Onsager's bound for Ho¹⁴⁺

In atomic units and in the continuum, 53 electrons around a fixed charge 67 have H = Σ (pᵢ²/2 − 67/rᵢ) + Σ 1/rᵢⱼ, with 1378 pairs. Bound the lowest energy E.

Final and intermediate bounds are rounded outwards (lower ones down, upper ones up), with their coefficients rounded in the safe direction. Gaps and percentages come from the printed numbers.

1. Bare shells. The repulsion is positive and can be dropped. The levels −4489/(2n²), with 2n² places each, fill as 2, 8, 18, 25, so E ≥ −(4489/2)·(2 + 8/4 + 18/9 + 25/16) = −543169/32 ≥ −16975.

2. Screened shells. Let v = δ/(e^(δr) − 1). Lowering the centrifugal 1/r² to v² + δv makes −67v solvable (Eckart), with levels −(67/n − nδ/2)²/2 for all ℓ < n. Once n²δ ≥ 134 a level counts as 0, which is higher. Their filled sum is at least
S = −(67 − δ/2)² − 4(67/2 − δ)² − 9(67/3 − 3δ/2)² − (25/2)(67/4 − 2δ)² = −543169/32 + 3551δ/2 − 149δ²/2.
A cloud with potential Q(1/r − v) turns p²/2 − 67/r into Q/67 of the screened operator plus 1 − Q/67 of the bare one, and each is filled separately.

3. One kernel for everything. The kernel w = 1/r − v has a positive Fourier transform (Mathieu's inequality), and w(0) = δ/2. So the w-energy of 53 unit charges and a central −Q, self-energies included, isn't negative: Σ 1/rᵢⱼ ≥ QΣ w(rᵢ) − (53 + Q²)δ/4. Here and below, the rows show the best Q from a scan of integers, and a few others.
Q = 26: E ≥ (26/67)S − (41/67)·16975 − (53/4 + 676/4)δ ≥ −16975 + 506.7δ − 28.92δ², at least −14756 for δ = 8.8.
Q = 36: E ≥ (36/67)S − (31/67)·16975 − (53/4 + 1296/4)δ ≥ −16975 + 616.7δ − 40.03δ², at least −14600 for δ = 7.7.
Q = 53: E ≥ (53/67)S − (14/67)·16975 − (53/4 + 2809/4)δ ≥ −16975 + 689δ − 58.94δ², at least −14962 for δ = 5.8.

4. Onsager's inequality. The kernel (1 − e^(−μr))/r < 1/r is positive definite, and completing its square about a potential u(r)/r with u(0) = 0 gives Σ 1/rᵢⱼ ≥ Σ u(rᵢ)/rᵢ − ½∫(u′² + u″²/μ²)dr − 53μ/2. For u = Q(1 − rv) the integral term is Q²(δ + δ³/(5μ²))(15 − π²)/36, and (15 − π²)/36 < 1/7. The best μ/δ is near (4Q²/1855)^(1/3).
Q = 26, μ = 1.1δ: E ≥ (26/67)S − (41/67)·16975 − (676/7 + 676/(35·1.1²) + 53·1.1/2)δ ≥ −16975 + 547.3δ − 28.92δ², at least −14386 for δ = 9.5.
Q = 39, μ = 1.5δ: E ≥ (39/67)S − (28/67)·16975 − (1521/7 + 1521/(35·1.5²) + 53·1.5/2)δ ≥ −16975 + 757.1δ − 43.37δ², at least −13671 for δ = 8.7.
Q = 53, μ = 1.8δ: E ≥ (53/67)S − (14/67)·16975 − (2809/7 + 2809/(35·1.8²) + 53·1.8/2)δ ≥ −16975 + 930.7δ − 58.94δ², at least −13301 for δ = 7.9.
Q = 60, μ = 2δ: E ≥ (60/67)S − (7/67)·16975 − (3600/7 + 3600/(35·2²) + 53·2/2)δ ≥ −16975 + 997δ − 66.72δ², at least −13251 for δ = 7.5.

5. A trial state. For this bound, take the filling 1s² 2p⁶ 2s² 3d¹⁰ 3s² 3p⁶ 4f¹⁴ 4s² 4p⁶ 4d³, which needn't be the atom's own. Average over determinants and drop exchange. By Newton's theorem each pair repels by at most ⟨1/r⟩ of its later member, so each subshell sees a point charge Z* and can be hydrogenic. Within a nodeless one there is a further factor 1 − C(4n, 2n)/16ⁿ, at most 5/8 for 1s, 0.73 for 2p, 0.78 for 3d and 0.81 for 4f. Some combination of hydrogenic 3d and 4d is orthogonal to the 3d already chosen, and serves as 4d with energy at most −Z*²/32; likewise for 2s, 3s, 3p, 4s and 4p.
1s²: Z* = 67 − 5/16 = 66.6875, energy −2·66.6875²/2 ≤ −4447
2p⁶: Z* = 67 − 2 − 2.5·0.73 = 63.175, energy −6·63.175²/8 ≤ −2993
2s²: Z* = 67 − 8 − 0.5 = 58.5, energy −2·58.5²/8 ≤ −855
3d¹⁰: Z* = 67 − 10 − 4.5·0.78 = 53.49, energy −10·53.49²/18 ≤ −1589
3s²: Z* = 67 − 20 − 0.5 = 46.5, energy −2·46.5²/18 ≤ −240
3p⁶: Z* = 67 − 22 − 2.5 = 42.5, energy −6·42.5²/18 ≤ −602
4f¹⁴: Z* = 67 − 28 − 6.5·0.81 = 33.735, energy −14·33.735²/32 ≤ −497
4s²: Z* = 67 − 42 − 0.5 = 24.5, energy −2·24.5²/32 ≤ −37
4p⁶: Z* = 67 − 44 − 2.5 = 20.5, energy −6·20.5²/32 ≤ −78
4d³: Z* = 67 − 50 − 1 = 16, energy −3·16²/32 = −24
The sum gives E ≤ −11362.

Result: −13251 ≤ E ≤ −11362. Relative to the trial state's total binding, 11362, the gaps are 49.4% (no repulsion), 28.5% (Onsager, one kernel) and 16.6% (Onsager). Screening with Q = 60 closes 66.3% of the first gap.

Uncertified slack: at Q = 60 and δ = 7.5 the true one-particle levels are 1s² −2025.8, 2s² −361.3, 2p⁶ −357.2, 3s² −80.7, 3p⁶ −77.0, 3d¹⁰ −69.3, 4s² −13.4, 4p⁶ −11.1, 4d¹⁰ −6.5, 5s² −3.8, 5p⁵ −3.2. They sum to about −8416, against (60/67)S − (7/67)·16975 ≈ −8802, so step 2 loses 386. A numerical mean field with exchange gives −12004, which is 642 below the trial bound. That leaves 861 of the gap 1889 to Onsager's step and that estimate's own error.

Second case. Onsager's bound for Re²²⁺. 53 electrons around a fixed charge 75 have H = Σ (pᵢ²/2 − 75/rᵢ) + Σ 1/rᵢⱼ, with 1378 pairs.

1. Bare shells. The levels −5625/(2n²), with 2n² places each, fill as 2, 8, 18, 25, so E ≥ −(5625/2)·(2 + 8/4 + 18/9 + 25/16) = −680625/32 ≥ −21270.

2. Screened shells. Their filled sum is at least
S = −(75 − δ/2)² − 4(75/2 − δ)² − 9(25 − 3δ/2)² − (25/2)(75/4 − 2δ)² = −680625/32 + 3975δ/2 − 149δ²/2.

3. One kernel for everything.
Q = 26: E ≥ (26/75)S − (49/75)·21270 − (53/4 + 676/4)δ ≥ −21270 + 506.7δ − 25.83δ², at least −18790 for δ = 9.8.
Q = 36: E ≥ (12/25)S − (13/25)·21270 − (53/4 + 1296/4)δ ≥ −21270 + 616.7δ − 35.76δ², at least −18620 for δ = 8.6.
Q = 53: E ≥ (53/75)S − (22/75)·21270 − (53/4 + 2809/4)δ ≥ −21270 + 689δ − 52.65δ², at least −19020 for δ = 6.5.

4. Onsager's inequality. The kernel (1 − e^(−μr))/r < 1/r is positive definite, and completing its square about a potential u(r)/r with u(0) = 0 gives Σ 1/rᵢⱼ ≥ Σ u(rᵢ)/rᵢ − ½∫(u′² + u″²/μ²)dr − 53μ/2. The best μ/δ is near (4Q²/1855)^(1/3).
Q = 26, μ = 1.1δ: E ≥ (26/75)S − (49/75)·21270 − (676/7 + 676/(35·1.1²) + 53·1.1/2)δ ≥ −21270 + 547.3δ − 25.83δ², at least −18380 for δ = 11.
Q = 39, μ = 1.5δ: E ≥ (13/25)S − (12/25)·21270 − (1521/7 + 1521/(35·1.5²) + 53·1.5/2)δ ≥ −21270 + 757.1δ − 38.74δ², at least −17580 for δ = 9.8.
Q = 53, μ = 1.8δ: E ≥ (53/75)S − (22/75)·21270 − (2809/7 + 2809/(35·1.8²) + 53·1.8/2)δ ≥ −21270 + 930.7δ − 52.65δ², at least −17160 for δ = 8.8.
Q = 60, μ = 2δ: E ≥ (4/5)S − (1/5)·21270 − (3600/7 + 3600/(35·2²) + 53·2/2)δ ≥ −21270 + 997δ − 59.6δ², at least −17110 for δ = 8.4.

5. A trial state.
1s²: Z* = 75 − 5/16 = 74.6875, energy −2·74.6875²/2 ≤ −5578
2p⁶: Z* = 75 − 2 − 2.5·0.73 = 71.175, energy −6·71.175²/8 ≤ −3799
2s²: Z* = 75 − 8 − 0.5 = 66.5, energy −2·66.5²/8 ≤ −1105
3d¹⁰: Z* = 75 − 10 − 4.5·0.78 = 61.49, energy −10·61.49²/18 ≤ −2100
3s²: Z* = 75 − 20 − 0.5 = 54.5, energy −2·54.5²/18 ≤ −330
3p⁶: Z* = 75 − 22 − 2.5 = 50.5, energy −6·50.5²/18 ≤ −850
4f¹⁴: Z* = 75 − 28 − 6.5·0.81 = 41.735, energy −14·41.735²/32 ≤ −762
4s²: Z* = 75 − 42 − 0.5 = 32.5, energy −2·32.5²/32 ≤ −66
4p⁶: Z* = 75 − 44 − 2.5 = 28.5, energy −6·28.5²/32 ≤ −152
4d³: Z* = 75 − 50 − 1 = 24, energy −3·24²/32 = −54
The sum is −14796, and rounding up, E ≤ −14790.

Result: −17110 ≤ E ≤ −14790. Relative to the trial state's total binding, 14790, the gaps are 43.8% (no repulsion), 25.9% (Onsager, one kernel) and 15.7% (Onsager). Screening with Q = 60 closes 64.2% of the first gap.

Uncertified slack: at Q = 60 and δ = 8.4 the true one-particle levels are 1s² −2568, 2s² −479, 2p⁶ −475, 3s² −123, 3p⁶ −119, 3d¹⁰ −110, 4s² −32, 4p⁶ −29, 4d¹⁰ −23, 4f⁷ −14. They sum to about −11570, against (4/5)S − (1/5)·21270 ≈ −12119, so step 2 loses 549. A numerical mean field with exchange gives −15588, which is 798 below the trial bound. That leaves 973 of the gap 2320 to Onsager's step and that estimate's own error.